A nuclear rotor with a frozen quasiparticle at spin 33/2: bounds from sums of squares

A rigid core with rotational constants a_k = 3, 4, 12 carries a fixed angular momentum j = (0, 0, 13/2). Its energy is Σ a_k (S_k − j_k)², less the constant 507. On the 34 states of S = 33/2, with [S_x, S_y] = iS_z,
H = 3 S_x² + 4 S_y² + 12 S_z² − 156 S_z.
Bound the lowest eigenvalue E.

Bounds are rounded outwards (lower ones down, upper ones up). Gaps and percentages come from the printed numbers, unless stated otherwise.

A coherent state along the unit vector n has ⟨S_x²⟩ = 264 n_x² + 8.25, so ⟨H⟩ = 792 n_x² + 1056 n_y² + 3168 n_z² − 2574 n_z + 156.75. At n = (√0.7084, 0, 0.54), E ≤ 251.7. At the unrounded minimum the curvatures of ⟨H⟩/S are 32.00 and 203.5, so harmonic fluctuations would lower its 251.63 by (√203.5 − √32.00)²/4, to 233.10 (uncertified). With m the projection on the unrounded best n, the states m = 31/2 and 29/2 lie 118 and 233 above m = 33/2, and |⟨33/2|H|29/2⟩| ≈ 61.6. Mixing m ≥ 29/2 gives E ≤ 235.90, m ≥ 25/2 gives E ≤ 232.82, m ≥ 17/2 gives E ≤ 231.44 and m ≥ 1/2 gives E ≤ 231.34.

Berezin–Lieb. H is an integral over coherent-state projectors, which resolve the identity, of a function found by S_x → 17.5 n_x and S_x² → 17.5·18 n_x² − 8.75. So E is at least that function's minimum on the sphere. The function is 945 n_x² + 1260 n_y² + 3780 n_z² − 2730 n_z − 166.25. Adding −945 (n² − 1) and completing squares, E ≥ −166.25 + 945 − 1365²/2835 ≥ 121.5.

Real squares. Adding −3 times the Casimir S_x² + S_y² + S_z² = 288.75 gives H − 866.25 = S_y² + 9 S_z² − 156 S_z. Completing each square, E ≥ 866.25 − 78²/9 ≥ 190.2. Equality would need the sharp values S_y = 0 and S_z ≈ 8.67, against ΔS_x ΔS_y ≥ |⟨S_z⟩|/2 ≈ 4.335. Complex squares A†A, with A linear in the spin, could also use the commutators, but here the best of them give only 190.33.

Diagonalization gives E ≤ 231.329, which is about 20.3 below the best coherent state's 251.63. Gaps are shares of that 20.3. The harmonic estimate is too high by 8.7%. The best sums of squares of polynomials of degree d in the spin give these bounds, beside the (uncertified) moments of their dual solutions. Each row has its own certificate, which isn't printed.
d | operators | E ≥ | gap | ⟨S_x²⟩ | ⟨S_y²⟩ | ⟨S_z²⟩ | ⟨S_z⟩ | time
1 | 4 | 190.337 | 202% | 213.58 | 0.09 | 75.08 | 8.67 | 30 ms
2 | 9 | 230.066 | 6.2% | 187.33 | 22.81 | 78.60 | 8.76 | 90 ms
3 | 16 | 231.254 | 0.37% | 187.92 | 21.81 | 79.02 | 8.77 | 0.2 s
4 | 25 | 231.309 | 0.099% | 188.00 | 21.70 | 79.04 | 8.77 | 0.6 s
exact | – | 231.328 | – | 188.03 | 21.62 | 79.10 | 8.77 | –

For other spins, with the linear terms multiplied by S/16.5, the energy, that scale and each method's gap are below. The row S = 33/2 uses the figures above, and the others unrounded ones.
S | E ≤ | scale | Berezin–Lieb | real squares | d = 1 | d = 2
4 | 27.6 | 7.02 | 409% | 104% | 103% | 5.7%
8 | 76.2 | 10.3 | 540% | 185% | 184% | 13%
33/2 | 231.4 | 20.3 | 541% | 203% | 202% | 6.2%
33 | 745.3 | 40.1 | 533% | 207% | 207% | 3.0%
66 | 2617.6 | 79.9 | 529% | 210% | 210% | 1.5%